An electron in a tetragonal nanocrystal with 18 facets

In nm, the crystal is cut out by z ≤ 3, x + y + z ≤ 6 and x + 2z ≤ 8, with their images under all sign changes and the exchange of x and y. Bound the lowest eigenvalue λ of the continuum −∇² with hard walls, and the confinement energy 38.1λ/m meV for an effective mass of m = 0.13 electron masses.

Bounds are rounded outwards (lower ones down, upper ones up). Gaps, percentages and energies in meV come from the printed bounds.

facet | copies | corners | area | distance from (0, 0, 0) | copies×area/distance
z = 3 | 2 | (−2, −1, 3), (−1, −2, 3), (1, −2, 3), (2, −1, 3), (2, 1, 3), (1, 2, 3), (−1, 2, 3), (−2, 1, 3) | 14 | 3 | 28/3
x + y + z = 6 | 8 | (6, 0, 0), (0, 6, 0), (0, 4, 2), (1, 2, 3), (2, 1, 3), (4, 0, 2) | 25√3/2 | 2√3 | 50
x + 2z = 8 | 8 | (2, −1, 3), (4, 0, 2), (2, 1, 3) | √5 | 8√5/5 | 5

The volume is 28 + 200 + 64/3 = 748/3, and a ball of that volume has a lower level (Faber–Krahn), so λ ≥ 0.6473. A trial state that is constant on scaled copies of the surface gives λ ≤ π²Σ(area/distance)/(3×volume) ≈ π²×64.333/(3×249.33), at most 0.8489.

The section at height z or −z has the area S = 72 − 24z + 2z² for 0 ≤ z ≤ 2 and 56 − 8z − 2z² for 2 ≤ z ≤ 3. By Faber–Krahn in the plane it costs at least V = (2.4048255…)²π/S, so the lowest level of −f″ + Vf is a lower bound. With each slab's least V, integrate −f″ + Vf = 0.621f downwards from f(3) = 0:

down to z | largest S | V ≥ | −f′/f
2.8 | 17.92 | 1.01 | 5.03
2.6 | 21.68 | 0.838 | 2.53
2.4 | 25.28 | 0.718 | 1.69
2.2 | 28.72 | 0.632 | 1.27
2 | 32.00 | 0.567 | 1.00
1.8 | 35.28 | 0.514 | 0.817
1.6 | 38.72 | 0.469 | 0.676
1.4 | 42.32 | 0.429 | 0.561
1.2 | 46.08 | 0.394 | 0.463
1 | 50.00 | 0.363 | 0.377
0.8 | 54.08 | 0.335 | 0.297
0.6 | 58.32 | 0.311 | 0.221
0.4 | 62.72 | 0.289 | 0.148
0.2 | 67.28 | 0.270 | 0.075
0 | 72.00 | 0.252 | 0.0011

With no node and f still growing at the middle, λ ≥ 0.621. Among states even under x → −x, y → −y and z → −z, Liu's Crouzeix–Raviart bound (10744 faces) puts the first two levels above 0.680 and 1.7. Given the second, Lehmann–Goerisch turns each Ritz upper bound into a lower one, here with polynomials on 60 tetrahedra:

degree | functions | lower | upper | gap/upper | time
2 | 86 | 0.710 | 0.723 | 1.8% | 10 ms
3 | 282 | 0.71552 | 0.71604 | 0.073% | 30 ms
4 | 660 | 0.71571 | 0.71583 | 0.017% | 80 ms
6 | 2202 | 0.715764 | 0.715783 | 0.0027% | 0.3 s

With 0.715764 ≤ λ ≤ 0.715783, the energy is 209.773 to 209.780 meV, of which Faber–Krahn proves 90% and the slices 87%. The lowest level that is odd under x → −x lies in [1.34210, 1.34238], by the same method, so it is 183.55 to 183.65 meV higher. The lowest level that is odd under z → −z lies in [1.66949, 1.67013], by the same method, so it is 279.50 to 279.71 meV higher.